Casimir inequalities for a spin-½ Heisenberg strip with four sites, one triangle and one square per cell

Each cell n ∈ ℤ has spins aₙ, bₙ, cₙ and dₙ of length ½ (ħ = 1), and

H = Σₙ [4 (aₙ·bₙ + bₙ·cₙ + aₙ·cₙ + dₙ·dₙ₊₁) + cₙ·dₙ + dₙ·aₙ₊₁].

Bound the ground-state energy per cell, e, in exact rationals by adding angular momenta.

Bounds and percentage ranges are rounded outwards (lower ends down, upper ends up). The gap and percentages come from the printed bounds.

Averaged over n, let x = ⟨aₙ·bₙ + bₙ·cₙ⟩/2, y = ⟨aₙ·cₙ⟩, z = ⟨cₙ·dₙ + dₙ·aₙ₊₁⟩/2 and u = ⟨dₙ·dₙ₊₁⟩, so that e = 8x + 4y + 2z + 4u. A block here is two groups of spins, with one coupling inside each and one between them. The pairs in a group of total length A add up to [A(A + 1) − Σs(s + 1)]/2, and groups of lengths A ≥ B have a scalar product in [−B(A + 1), AB]. A block's lowest level, averaged over its images under the lattice's symmetries, is a linear inequality on the means, and a linear program combines these.

Single bonds give x ≥ −3/4, y ≥ −3/4, z ≥ −3/4 and u ≥ −3/4, so e ≥ −6 − 3 − 3/2 − 3 = −27/2 = −13.5.

Blocks of three spins:
- (a₁ + b₁ + c₁)² ≥ 3/4 (spin ½ or more) puts its three pairs' sum at or above (3/4 − 3×3/4)/2, so 2x + y ≥ −3/4 (the last optimum had −9/4).
- d₁·(a₂ + d₂) ≥ −½×(1 + 1), so z + u ≥ −1 (was −3/2).
- d₂·(d₁ + d₃) ≥ −½×(1 + 1), so u ≥ −1/2 (was −3/4).
Then e = 4(2x + y) + 2(z + u) + 2u ≥ −3 − 2 − 1 = −6. An optimal point is x = −1/8, y = −1/2, z = −1/2, u = −1/2.

Blocks of four spins:
- d₂·(d₁ + c₂ + d₃) ≥ −½×(3/2 + 1), so z + 2u ≥ −5/4 (was −3/2).
Then e = 4(2x + y) + 2(z + 2u) ≥ −3 − 5/2 = −11/2 = −5.5. An optimal point is x = 0, y = −3/4, z = −1/4, u = −1/2. Such blocks of five or six gain nothing in x, y, z and u alone.

All two-group blocks of up to six among nine consecutive spins (ordered a₁, b₁, c₁, d₁, a₂, …), with 20 unknowns, stay at −11/2.

From above, take products of blocks in which two groups at full length are coupled to their least total spin. The projection theorem gives the moments, and a bond between blocks has their product. Periods of 1 and 2 cells were searched.
- Single spins, repeated every two cells: point a₁, d₁, b₂, c₂ up and b₁, c₁, a₂, d₂ down. Then x = (−2×1/4 + 2×1/4)/4 = 0, y = −1/4, z = −1/4 and u = −1/4, so e ≤ −5/2 = −2.5.
- Pairs, repeated every two cells: couple b₁ with c₁ to a singlet, so that ⟨b₁·c₁⟩ = −3/4; likewise d₁ with d₂; likewise b₂ with c₂; point a₁, a₂ up. Then x = (2×0 − 2×3/4)/4 = −3/8, y = 0, z = 0 and u = (−3/4 + 0)/2 = −3/8, so e ≤ −9/2 = −4.5.
- Up to five spins: nothing lower was found.

Numerically, locally translation-invariant density matrices on 11 spins certify e ≥ −5.186 (0.8 s for the best cluster tried), and a matrix-product state of bond dimension 32 certifies e ≤ −5.009 (2 s). The gap between the rational bounds −11/2 and −9/2 is 1.00, about 20% of |e| ≈ 5.009. By the numerical bounds, the rational lower bound's own error is 31 to 50% of that gap.

The matrix-product state has x = −0.233, y = −0.280, z = −0.183 and u = −0.415 (uncertified). Its excess over −11/2, which includes its own error, is the sum of each inequality's slack times its multiplier:

inequality | slack | multiplier | product
2x + y ≥ −3/4 | 0.004 | 4 | 0.016
z + 2u ≥ −5/4 | 0.237 | 2 | 0.474

These products, from the rounded means, add up to 0.490.

With coupling J on the x, y and u bonds, e = 2Jx + Jy + 2z + Ju. Other blocks then matter too:
- d₁·(c₁ + a₂) ≥ −½×(1 + 1), so z ≥ −1/2.
- d₁·(c₁ + a₂ + d₂) ≥ −½×(3/2 + 1), so 2z + u ≥ −5/4.
- d₂·(d₁ + c₂ + a₃ + d₃) ≥ −½×(2 + 1), so z + u ≥ −3/4.

J | optimal x, y, z, u | e ≥
0 to 2 | −1/8, −1/2, −1/2, −1/4 | −1 − J
2 to 8 | 0, −3/4, −1/4, −1/2 | −1/2 − (5/4)J